Diffusion coefficient of an exclusion process with neighbour-dependent hopping

Each site of an infinite chain is empty (0) or holds a particle (1). Strings of adjacent sites change at these rates:
0100 ⇌ 0010: 10 both ways
1100 ⇌ 1010: 4 both ways
1101 ⇌ 1011: 1 both ways
In equilibrium the sites are independent, and 0, 1 have probabilities 1/4, 3/4. Particles are conserved, so there is no gap: if nothing else is conserved, hydrodynamics predicts that a wave of small wave number k relaxes at the rate Dk². Bound the Green–Kubo coefficient D.

Bounds are rounded outwards (lower ones down, upper ones up). Percentages come from the printed bounds, and the one after “at least” is rounded down.

The density is 3/4, and the particle number's variance per site is χ = 3/16. By the Varadhan–Spohn formula, Dχ is the infimum of ΣPc(d + δG)². The sum is over the forward moves, of probability P, rate c and particle displacement d, and δG is the change in any weighted count G of local patterns. G = 0 gives Dχ ≤ (3/256)(10) + (9/256)(4) + (27/256) = 93/256, so D ≤ 31/16.

Upper bounds. Let N count a pattern, with * for any site. Scaling one count optimally removes b²/A, where b = ΣPc·d·δG and A = ΣPc·δG². For G = N(11), the flux Pc splits by (d, δG) as (1, −1): 9/64, (1, 0): 57/256. The best distinct gains from a pattern of up to 4 sites that contains no 0, alone or less its mirror image:
G | b | A | D ≤
N(11) | −9/64 | 9/64 | 1.188
N(1*1) | 9/64 | 567/2048 | 1.557
N(111) | −27/256 | 297/2048 | 1.529
N(11*1) | −189/4096 | 1053/8192 | 1.850
N(1111) | −81/1024 | 0.1310 | 1.683
N(1*11) − N(11*1) | 189/2048 | 0.2826 | 1.777
Together, N(11) and N(1*11) − N(11*1) have A = [[4608,1728], [1728,9261]]/32768 and b = (−9/64, 189/2048). The weights −A⁻¹b = (35/29, −16/29) remove b·A⁻¹b, and give D ≤ 0.7608.

Lower bounds. Take other reversible rates a, of either sign, on the same moves, such that forward minus backward rates in a window equal h(window less its last site) − h(window less its first). Then ΣPa·δG = 0 for every G, and Cauchy–Schwarz gives Dχ ≥ (ΣPad)²/Σ(Pa²/c).
With each rule padded to 4 sites, take a = −1 for 0100→0010, 1 for 1101→1011, and otherwise 0. Then h = −[*1*] + [*11] − [1*1] + [11*], where brackets test a pattern. So Dχ ≥ (3/32)²/(273/2560), and D ≥ 40/91.

Optimizing over all patterns, or all such rates, within a window:
sites | independent choices of a | D ≥ | D ≤ | seconds
2 | – | – | 1.188 | <0.01
3 | – | – | 1.188 | <0.01
4 | 1 | 0.4395 | 0.7327 | <0.01
5 | – | – | 0.6691 | 0.01
6 | 1 | 0.4395 | 0.5850 | 0.03
7 | – | – | 0.5577 | 0.1
8 | 3 | 0.4626 | 0.5310 | 0.7
10 | 11 | 0.4650 | – | 1

So 0.4650 ≤ D ≤ 0.5310, a width of 12% of the upper bound. The uncorrelated estimate G = 0 is too high by at least 264%. With the same rates at other densities (a on 8 sites, G on 7):
density | bound from G = 0 | D ≥ | D ≤
1/4 | 6.438 | 2.786 | 4.566
1/2 | 3.750 | none | 1.120
9/10 | 1.270 | 0.7953 | 0.7992
27/28 | 1.081 | 0.9280 | 0.9283